Weighted clusters for the SU(4) Heisenberg model on a 1/6-depleted square lattice, J = (1, 1, 0.5)

SU(4) spins, each with four colours, sit on an infinite square lattice with 1/6 of its sites removed. Its 2D cell has five sites (A1, A2, B1, B2, C), and B1(1,0) is B1 shifted by (1,0) cells. Each cell's eight bonds form three symmetry classes:
class 1, J₁ = 1: A1–B1, A1–B1(1,0), A2–B2, A2–B2(−1,0) (making chains)
class 2, J₂ = 1: A1–B2, A2–B1 (making dimers)
class 3, J₃ = 0.5: A1–C(0,−1), A2–C (making three-site paths)
H = Σ J Pᵢⱼ counts each bond once. Pᵢⱼ swaps two sites' colours. Bound the ground-state energy per site, e.

Bounds are rounded outwards (lower ones down, upper ones up). Unless stated otherwise, gaps and percentages come from the printed numbers.

Let p₁, p₂, p₃ be the means of ⟨P⟩ over each class. Then e = 0.8 p₁ + 0.4 p₂ + 0.2 p₃. The contents of Young diagrams with at most four rows show p₁ ≥ −1 on a bond, p₂ ≥ −1 on a bond and 2p₁ + p₂ + p₃ ≥ −3 on a four-arm star (A1, B1, B2, B1(1,0), C(0,−1)). Multiplying by 0.4, 0.2 and 0.2 and summing gives e ≥ −1.2000.

Any state bounds e from above. These repeat a unit along the given cell vectors, perhaps with commuting or disjoint gates on top, so that interval arithmetic can evaluate them on the infinite lattice.
optimized unit | repeated by | e ≤
five unentangled spins | (1,0) (0,1) | 10⁻⁶
two 8-site and four 1-site clusters | (2,0) (1,2) | −0.7029
two 8-site and four 1-site clusters joined by five 2-site gates | (2,0) (1,2) | −0.7104

For Anderson's cluster bound, spread one cell's total couplings, 4 for p₁, 2 for p₂ and 1 for p₃, over the matching terms in a cluster, to make an operator W. Averaged over its symmetry copies, ⟨W⟩ = 5e in the ground state, so e ≥ λ/5 for its lowest eigenvalue λ. The weights can be tuned, and other terms added with weights that cancel over equivalent places, since neither changes that average. These are four of 28 clusters tried with tuned weights, each the best trade-off of bound and simplicity in its size range, except III, picked as a weaker contrast:
I, a class-1 bond with four of its five neighbours: A1, B1, A2, B2, C(0,−1), B1(1,0)
II, a class-1 bond with its five neighbours and one further site: A1, B1, A2, B2, C(0,−1), A1(−1,0), B1(1,0), A2(1,0)
III, A1 with three of its four neighbours and four further sites: A1, B2, B1, B1(1,0), A2, A2(1,0), C, C(1,0)
IV, a square with its six neighbours: A1, B1, A2, B2, A1(−1,0), A2(1,0), B1(1,0), B2(−1,0), C, C(0,−1)

The table has certified lower bounds on e, with the number of free weights in brackets. The gap is from a row's best bound to the best trial state's energy, relative to 1.0604, that state's depth below the infinite-temperature energy 0.35.
cluster | sites | bonds by class | equal weights | tuned weights | added pair terms | added three-site terms | gap | seconds
I | 6 | 3+2+1 | −1.0453 | −1.0035 (3) | −0.9924 (5) | −0.9881 (10) | 26% | 0.3
II | 8 | 5+3+1 | −1.0092 | −0.9062 (6) | −0.8855 (14) | −0.8781 (38) | 16% | 1
III | 8 | 4+3+2 | −0.9809 | −0.9706 (2) | none free | −0.9704 (4) | 25% | 0.4
IV | 10 | 6+4+2 | −0.9636 | −0.8714 (3) | −0.8683 (8) | not run | 15% | 4
On IV, tuned weights close 36% of the gap from −0.9636 and added pair terms 1.2%.

Number the sites of IV from 1 to 10. Each row's terms share its weight evenly.
for | terms | equal weight | mean in a ground state of that W | tuned weight
p₁ | 1–2, 3–4 | 4/3 | −0.324 | 2.02
p₁ | 1–7, 3–8 | 4/3 | −0.866 | 0.98
p₁ | 2–5, 4–6 | 4/3 | −0.938 | 1
p₂ | 1–4, 2–3 | 1 | −0.599 | 1.84
p₂ | 5–8, 6–7 | 1 | −0.914 | 0.16
p₃ | 1–10, 3–9 | 1 | −0.468 | 1
Equal weights let p₁ be −0.938 on 2–5 but −0.324 on the equivalent 1–2. Tuning gives these two terms the weights 0.50 and 1.0, and both means become −0.691 in a mixture of the tuned W's lowest states. For the Young diagrams [3,3,2,2], [4,2,2,2], [3,3,3,1], [4,3,2,1], [4,4,1,1], W's lowest levels are −4.3574, −4.3562, −4.1380, −4.1282, −4.0334, and no other sector goes below the least of them. With these rounded weights, interval Cholesky factorization proves W ≥ −4.3575, so e ≥ −0.8715. The table's −0.8714 comes from a separate certificate, with the weights tuned to seven decimals.

That optimum still tells apart operators that the lattice makes equivalent. Added terms equalize the sets (a), (b) and (c) in turn, each the best of up to four tried, using three of the five further free weights.
set | added terms | mean just before its turn | weight
(a) | P on 2–10, 4–9 | −0.259 | 0.053
(a) | P on 7–10, 8–9 | −0.425 | −0.053
(b) | P on 2–4 | 0.082 | 0.08
(b) | P on 2–8, 4–7 | −0.082 | −0.08
(c) | P on 1–8, 3–7 | 0.456 | −0.109
(c) | P on 2–6, 4–5 | 0.537 | 0.109
The six earlier weights are now 1.815, 1.161, 1.024, 1.881, 0.119, 1. With this rounding, W ≥ −4.3446, so e ≥ −0.8690, a gain of 0.0025. With unrounded weights, the three steps bring 23%, 39% and 37% of the gain (99% in all, owing to rounding). The table's −0.8683 comes from a separate certificate, with all eight free weights tuned to seven decimals.

The best lower bound is the table's entry for IV with added pair terms, whose certificate isn't printed. So −0.8683 ≤ e ≤ −0.7104, which is 0.7104 to 0.8683 below the unentangled state's 0.
uncertified mean | optimum of cluster IV | best trial state | difference × coefficient in e
p₁ | −0.6728 | −0.4812 | 0.1533
p₂ | −0.5800 | −0.8646 | −0.1138
p₃ | −0.4900 | 0.1015 | 0.1183
The last column adds up to 0.1578, which differs from cluster IV's gap of 0.1579 owing to rounding.

Retuning cluster II, without added terms, at other values of J₂ gives these bounds, beside its uncertified means:
J₂ | e ≥ | p₁ | p₂ | p₃
0.25 | −0.8400 | −0.83 | 0.05 | −0.91
0.5 | −0.8469 | −0.78 | −0.17 | −0.95
0.75 | −0.8698 | −0.75 | −0.29 | −0.93
1.25 | −0.9698 | −0.61 | −0.76 | −0.51
1.5 | −1.0529 | −0.55 | −0.88 | −0.41
2 | −1.2368 | −0.51 | −0.94 | −0.37
Used as a trial state at another J₂, the original ground state has energy e + (0.4 p₂)(J₂ − 1), which can't be below that row's bound. Since e ≤ −0.7104, J₂ = 0.25 gives p₂ ≤ (−0.8400 + 0.7104)/(−0.3) ≤ 0.432.